Rabi-coupled bosons on the simple cubic lattice at filling 1

Each site of the infinite simple cubic lattice holds any number of bosons a and b, with n = n_a + n_b. A site has 6 neighbours.
H = −Σ_⟨ij⟩ K_ij + Σ u_i, with K_ij = a_i†a_j + b_i†b_j + h.c. and u = 2n_a(n_a − 1) + 2n_b(n_b − 1) + 12n_a n_b − (a†b + b†a).
Bound e, the lowest energy per site at mean density ⟨n⟩ = 1.

Bounds and percentage ranges are rounded outwards (lower ends down, upper ends up). Gaps and other percentages come from the printed numbers.

Anderson's bound writes H as a sum of overlapping cluster Hamiltonians h, each at least its lowest level. A chemical potential handles the density: replacing u by v = u + 2n shifts e by 2. Each h conserves N = Σ n, so small N can be diagonalized (levels at or near the minimum are rounded down, to certified floors). For the tail of large N, h is bounded by a sum of one-site floors, since ±K_ij ≤ n_i + n_j, and minimizing over the composition, with a†b + b†a ≤ n, gives u ≥ 2n² − 3n.
A bond has h = −K₁₂ + (1/6)(v₁ + v₂). On |b, b⟩, |a, b⟩, |a, a⟩, |b², 0⟩, |ab, 0⟩, |a², 0⟩ (symmetrized) it is [2/3, −(1/6)√2, 0, −2, 0, 0; −(1/6)√2, 2/3, −(1/6)√2, 0, −2, 0; 0, −(1/6)√2, 2/3, 0, 0, −2; −2, 0, 0, 4/3, −(1/6)√2, 0; 0, −2, 0, −(1/6)√2, 8/3, −(1/6)√2; 0, 0, −2, 0, −(1/6)√2, 4/3]. For N = 0…5 the lowest levels are 0, −0.833, −1.2004, −1.175, −0.863, −0.248. For whole n the floor is (1/3)n² − (7/6)n ≥ 0.6n − 2.3 on each end, so h ≥ 0.6N − 4.6, which is at least −1 from N = 6 on. So e ≥ −2 + 3 × (−1.2004) ≥ −5.602.

Trial states bound e from above. The best Gutzwiller product of one-site states that was found has probabilities P(0), P(1), … ≈ 0.278, 0.484, 0.202, 0.033, 0.003, <0.001, … with |⟨a⟩| = 0.94 and |⟨b⟩| = 0.25. From its unrounded amplitudes, on-site energy 0.9645 and hopping −5.6099 give e ≤ −4.645. Products of clusters of 2 sites, holding 1/6 of the bonds, give −4.652.

In the table, a cluster's bonds first have equal weights within a class, each with its share of its ends. Then each u, n and bond gets its own weight. The chemical potential is optimized for every entry. Sectors up to the listed N are certified one by one, on symmetric states, which hold the lowest level by Perron–Frobenius. Gaps from the reweighted bounds to −4.652 are relative to T = 5.61, the size of the hopping energy in the cluster product.
clusters | sites | N ≤ | states in the largest sector | e ≥ (equal) | e ≥ (reweighted) | gap | seconds
bonds | 2 | 18 | 670 | −5.602 | −5.602 | 17% | 0.2
pairs of adjacent bonds | 3 | 10 | 1547 | −5.251 | −5.238 | 10% | 0.3
4-rings | 4 | 12 | 6856 | −5.087 | −5.087 | 7.8% | 0.7

At the optimum the 4-site cluster has N = 4, and P(n) ≈ 0.235, 0.548, 0.200, 0.017, <0.001, …, against 0.277, 0.485, 0.202, 0.033, 0.003, <0.001, … in the cluster product. Thus −5.087 ≤ e ≤ −4.652, and the Gutzwiller bound is too high by 0.12% to 7.9% of T.

With the hopping scaled by s, using reweighted 4-rings:
s | e ≥ | Gutzwiller e ≤
1/4 | −1.367 | −1.088
1/2 | −2.398 | −2.001
3/4 | −3.698 | −3.270
5/4 | −6.517 | −6.064
3/2 | −7.968 | −7.507
2 | −10.904 | −10.430
As e is concave in s, the true hopping energy at s = 1 is at least (−10.904 + 4.652)/1 = −6.252 and at most (−4.652 + 2.398)/0.5 = −4.508.